O(6) quantum rotors on the simple orthorhombic lattice

Each site of the infinite simple orthorhombic lattice has a unit vector n with 6 components, whose squared angular momentum L² has levels l(l + 4). A site has 2 a-axis bonds, 2 b-axis bonds and 2 c-axis bonds.
H = ½ Σ L_i² − (2/3) Σ_a-axis n_i·n_j − (4/3) Σ_b-axis n_i·n_j − (1/3) Σ_c-axis n_i·n_j.
Bound the ground-state energy per site, e.

Bounds are rounded outwards (lower ones down, upper ones up). Gaps come from the printed bounds.

Write the coupling as −(7/3)n·γn, where the matrix γ has 1/7 on a-axis bonds, 2/7 on b-axis bonds and 1/14 on c-axis bonds. Then −1 ≤ γ ≤ 1, and dropping L² gives e ≥ −7/3. Next give each bond the share |γ_ij| of its ends' kinetic energy. Its ground state is rotation invariant, and there it is |γ_ij| times the pendulum L² − (14/3) cos θ, with cos θ = n_i·n_j, which is tridiagonal on the zonal harmonics C_l, since cos θ C_l = ((l + 4)C_(l+1) + l C_(l−1))/(2l + 4). Its off-diagonal entries are negative, so putting any positive numbers in place of the C_l bounds it by the least ratio of a row's value to its C_l. Successive ratios C_l/C_(l−1) = 0.147, 0.094, 0.0761, 1, 1, … give at least −0.686. The shares add up to ½ per site, so e ≥ −0.343.

Completing a square gives L_i² ≥ div F_i − F_i² for any tangent field F_i. For a matrix B = b(γ), let F_i be the part of (Bn)_i tangent to the sphere, and s = n_i·(Bn)_i. Then L_i² ≥ 5(B_ii − s) + s² − (Bn)_i², and s² − 5s ≥ −25/4. What is left of H is a quadratic form in unit vectors, which its extreme eigenvalue bounds, so
e ≥ (5/2) tr b − 25/8 − ½ max(b² + (14/3)γ),
with the trace taken per site and the maximum over −1 ≤ γ ≤ 1. Closed walks, with steps u = 1/7, v = 2/7 and w = 1/14, give tr γ² = 2u² + 2v² + 2w² = 3/14 and tr γ⁴ = 6u⁴ + 24u²v² + 24u²w² + 6v⁴ + 24v²w² + 6w⁴ = 261/2744, while tr γ = tr γ³ = 0.
b = 2.758 − 0.846γ has tr b = 2.758 and b² + (14/3)γ = 7.606564 + (49/375000)γ + 0.715716γ² ≤ 8.3225, so e ≥ −0.392.
b = 2.674 − 0.899γ − 0.194γ² has tr b ≈ 2.63243 and b² + (14/3)γ = 7.150276 − (105889/750000)γ − 0.229311γ² + 0.348812γ³ + 0.037636γ⁴ ≤ 7.1667, so e ≥ −0.128.
b = 2.637 − 0.885γ − 0.177γ² − 0.063γ³ has tr b ≈ 2.59907 and b² + (14/3)γ = 6.953769 − (247/300000)γ − 0.150273γ² − 0.018972γ³ + 0.142839γ⁴ + 0.022302γ⁵ + 0.003969γ⁶ ≤ 6.9538, so e ≥ −0.105.
The spherical model's b = √(14/3 + 2.15 − (14/3)γ) has tr b ≥ 2.5755 by Gauss quadrature, so e ≥ −0.095.

From above, independent rotors with |ψ|² = exp(κ cos θ) have ⟨cos θ⟩ = m(κ) = I₃(κ)/I₂(κ) and energy (5/8)κm − (7/3)m². No κ that was tried goes below 0. Let h = (14/3)γn. The Jastrow state |ψ|² = exp(½β Σ n·h) has, by parts, the energy ((5/8)β − ½)⟨n·h⟩. Take β = 0.38. Given the neighbours, n·h has the mean |h|m(β|h|). As m(x)/x falls, |h| ≤ 14/3, and ⟨h²⟩ ≥ 14/3 by Griffiths' inequality, ⟨n·h⟩ ≥ m(133/75) ≥ 0.2780, and e ≤ −0.072. Let |ψ|² be the distribution of the directions of Gaussian vectors, each component with covariance R = (14/3 + 3.9 − (14/3)γ)^(−1/2). Their correlation ρ ≥ 0.0427, 0.0822 and 0.0216 across bonds gives ⟨n_i·n_j⟩ = (75π/256)ρ ₂F₁(½, ½; 4; ρ²) ≥ 0.0393, 0.0756 and 0.0198. The kinetic energy is ⅛ of the Fisher information under rotations, which forgetting the lengths can't raise. So it is at most (15/4)(R_ii (R⁻¹)_ii − 1) ≤ 0.0675, and e ≤ 0.0675 − 2/3 × 0.0393 − 4/3 × 0.0756 − 1/3 × 0.0198 ≤ −0.066.

The table collects the lower bounds, by the degree of b. Gaps to −0.072 are relative to the best trial state's |e|, 0.072.
method | e ≥ | gap | seconds
single bonds | −0.343 | 376% | –
degree 1 | −0.392 | 444% | 0.005
degree 2 | −0.128 | 78% | 0.008
degree 3 | −0.105 | 46% | 0.009
degree 5 | −0.095 | 32% | 0.01
degree 8 | −0.095 | 32% | 0.03
square root | −0.095 | 32% | 0.2
So −0.095 ≤ e ≤ −0.072. Second-order perturbation theory gives −(4/9 + 16/9 + 1/9)/30 ≈ −0.078, which isn't excluded. Spin waves give −7/3 + 5/2 × 2.089 ≈ 2.89, above a trial state.
The structure factor S(k) averages to n² = 1 over the zone. For k ≠ 0, reflection positivity caps each component's susceptibility at 1/ε, with ε = (14/3)(1 − γ(k)), and its double commutator with H is 5/6. So S(k) ≤ ½√(30/ε), whose average is at most ½√30 × 0.533. That is 1.46, which doesn't prove long-range order.

With the coupling scaled, and the better lower bound's gap relative to the size of the upper bound:
factor | e ≥ (bonds) | e ≥ (square root) | e ≤ | state | gap
1/8 | −0.005692 | −0.001471 | −0.001213 | Jastrow | 21%
1/4 | −0.02265 | −0.00584 | −0.00483 | Jastrow | 21%
1/2 | −0.0893 | −0.0234 | −0.0191 | Jastrow | 23%
2 | −1.200 | −0.406 | −0.272 | Gaussian | 49%
4 | −3.68 | −2.02 | −1.45 | product | 39%
16 | −24.09 | −19.57 | −18.58 | product | 5.3%